Weighted clusters for the spin-1 XXZ model on a bond-depleted square lattice, J = (1, 0.6, 0.2, 1), Δ = 2

Spins 1 sit on an infinite square lattice with 3/10 of its bonds removed. Its 2D cell has five sites (A, B1, B2, C1, C2), and B1(1,0) is B1 shifted by (1,0) cells. Each cell's seven bonds form four symmetry classes:
class 1, J₁ = 1: B1–C2, B2–C1 (making dimers)
class 2, J₂ = 0.6: A–B1(1,0), A–B2(−1,0) (making three-site paths)
class 3, J₃ = 0.2: C1–C2(−1,1) (making dimers)
class 4, J₄ = 1: A–B1, A–B2 (making three-site paths)
H = Σ J (SˣᵢSˣⱼ + SʸᵢSʸⱼ + Δ SᶻᵢSᶻⱼ) counts each bond once, with Δ = 2 and ħ = 1. Bound the ground-state energy per site, e.

Bounds are rounded outwards (lower ones down, upper ones up), and the levels in the term-by-term sum down. Gaps and percentages come from the printed numbers.

Let t₁, t₂, t₃, t₄ be the means of ⟨SˣSˣ + SʸSʸ⟩ over each class and z₁, z₂, z₃, z₄ those of ⟨SᶻSᶻ⟩ over each class. Then e = 0.4 t₁ + 0.24 t₂ + 0.04 t₃ + 0.4 t₄ + 0.8 z₁ + 0.48 z₂ + 0.08 z₃ + 0.8 z₄. One bond splits by its total Sᶻ, with levels −1 ± √3, −2, −1, 1, 2 in classes 1 and 4; −0.6 ± √1.08, −1.2, −0.6, 0.6, 1.2 in class 2; −0.2 ± √0.12, −0.4, −0.2, 0.2, 0.4 in class 3. Term by term, e ≥ −(4/5) × 2.7321 − (2/5) × 1.6393 − (1/5) × 0.5465 = −2.9507.

Any state bounds e from above. These repeat a unit along the given cell vectors, perhaps with commuting or disjoint gates on top, so that interval arithmetic can evaluate them on the infinite lattice.
optimized unit | repeated by | e ≤
ten unentangled spins | (1,0) (1,−2) | −2.16 + 10⁻⁶
ten spins with 14 commuting gates exp(−iθSᶻSᶻ), one a bond, in local axes | (1,0) (1,−2) | −2.2843
two 10-site clusters | (2,0) (1,−2) | −2.2815
one 10-site cluster joined by two 3-site and one 2-site gate | (1,0) (1,−2) | −2.2907

For Anderson's cluster bound, spread one cell's total couplings, 2 for t₁, 1.2 for t₂, 0.2 for t₃, 2 for t₄, 4 for z₁, 2.4 for z₂, 0.4 for z₃ and 4 for z₄, over the matching terms in a cluster, to make an operator W. Averaged over its symmetry copies, ⟨W⟩ = 5e in the ground state, so e ≥ λ/5 for its lowest eigenvalue λ. The weights can be tuned, and other terms added with weights that cancel over equivalent places, since neither changes that average. These are four of 28 clusters tried with tuned weights, each the best trade-off of bound and simplicity in its size range, except III, picked as a weaker contrast:
I, C1 with its two neighbours and three further sites: C1, B2, C2(−1,1), A, A(1,0), B1
II, B1 with its three neighbours and three further sites: B1, A(−1,0), A, C2, B2(−1,0), B2, C1(1,−1)
III, a class-1 bond with its three neighbours and two further sites: B1, C2, A, A(−1,0), C1(1,−1), B1(1,0), B2(−2,0)
IV, B1 with its three neighbours and five further sites: B1, A(−1,0), A, C2, B2(−1,0), B1(−1,0), B1(1,0), B2, C1(1,−1)

The table has certified lower bounds on e, with the number of free weights in brackets. The gap is from a row's best bound to the best trial state's energy, relative to that energy's magnitude, 2.2907.
cluster | sites | bonds by class | equal weights | tuned weights | added one- and two-site terms | added three-site terms | gap | seconds
I | 6 | 1+1+1+2 | −2.3617 | −2.3228 (2) | −2.3150 (6) | −2.3149 (8) | 1.1% | 0.5
II | 7 | 1+2+1+3 | −2.3634 | −2.3037 (6) | −2.3011 (13) | −2.3007 (29) | 0.44% | 4
III | 7 | 1+3+1+1 | −2.3682 | −2.3331 (4) | −2.3203 (13) | −2.3201 (29) | 1.3% | 3
IV | 9 | 1+3+1+4 | −2.3697 | −2.2970 (10) | −2.2924 (36) | not run | 0.074% | 40
On IV, tuned weights close 92% of the gap from −2.3697 and added one- and two-site terms 5.8%. The 6 sites of I beat the 7 of III by 0.0052.

Number the sites of II from 1 to 7. Each row's terms share its weight evenly.
for | terms | equal weight | mean in a ground state of that W | tuned weight
t₁ | 1–4 | 2 | −0.599 | 2
t₂ | 1–2 | 0.6 | −0.176 | 0.8
t₂ | 3–5 | 0.6 | −0.258 | 0.4
t₃ | 4–7 | 0.2 | −0.104 | 0.2
t₄ | 1–3 | 2/3 | −0.168 | 1.3
t₄ | 2–5 | 2/3 | −0.390 | 0.1
t₄ | 3–6 | 2/3 | −0.370 | 0.6
z₁ | 1–4 | 4 | −0.902 | 4
z₂ | 1–2 | 1.2 | −0.855 | 1.3
z₂ | 3–5 | 1.2 | −0.907 | 1.1
z₃ | 4–7 | 0.4 | −0.897 | 0.4
z₄ | 1–3 | 4/3 | −0.844 | 4.9
z₄ | 2–5 | 4/3 | −0.940 | −1
z₄ | 3–6 | 4/3 | −0.943 | 0.1
Equal weights let t₄ be −0.390 on 2–5 but −0.168 on the equivalent 1–3. Tuning gives these two terms the weights 0.10 and 1.3, and both means become −0.240 in a mixture of the tuned W's lowest states. For total Sᶻ = 0, 1, 2, 3, 4, W's lowest levels are −11.4965, −11.5214, −11.3154, −11.0469, −10.6604, and no other sector goes below the least of them. With these rounded weights, interval Cholesky factorization proves W ≥ −11.5215, so e ≥ −2.3043. The table's −2.3037 comes from a separate certificate, with the weights tuned to seven decimals.

That optimum still tells apart operators that the lattice makes equivalent. Added terms equalize the set below, the best of up to four tried, using one of the seven further free weights.
added terms | mean beforehand | weight
(Sᶻ₄)² | 0.960 | −0.37
(Sᶻ₇)² | 0.997 | 0.37
The 14 earlier weights are now 2, 0.81, 0.39, 0.2, 1.24, 0.13, 0.63, 4, 1.32, 1.08, 0.4, 4.93, −0.99, 0.06. With this rounding, W ≥ −11.5059, so e ≥ −2.3012, a gain of 0.0031. The table's −2.3011 comes from a separate certificate, with all 13 free weights tuned to seven decimals.

The best lower bound is the table's entry for IV with added one- and two-site terms, whose certificate isn't printed. So −2.2924 ≤ e ≤ −2.2907. Quantum Monte Carlo on 880 sites at temperature 1/20 gives an uncertified −2.2913 ± 0.0003.

Retuning cluster II, without added terms, at other values of Δ gives these bounds, beside some of its uncertified means:
Δ | e ≥ | z₁ | z₂ | z₃ | z₄
0.5 | −1.2948 | −0.27 | −0.13 | −0.09 | −0.18
1 | −1.4419 | −0.49 | −0.38 | −0.41 | −0.44
1.5 | −1.8201 | −0.87 | −0.82 | −0.90 | −0.84
2.5 | −2.8130 | −0.96 | −0.95 | −0.97 | −0.95
3 | −3.3334 | −0.97 | −0.97 | −0.98 | −0.97
4 | −4.3895 | −0.99 | −0.98 | −0.99 | −0.98
Used as a trial state at another Δ, the original ground state has energy e + (0.4 z₁ + 0.24 z₂ + 0.04 z₃ + 0.4 z₄)(Δ − 2), which can't be below that row's bound. Since e ≤ −2.2907, Δ = 3 gives 0.4 z₁ + 0.24 z₂ + 0.04 z₃ + 0.4 z₄ ≥ (−3.3334 + 2.2907)/1 ≥ −1.043 and Δ = 1.5 gives 0.4 z₁ + 0.24 z₂ + 0.04 z₃ + 0.4 z₄ ≤ (−1.8201 + 2.2907)/(−0.5) ≤ −0.941.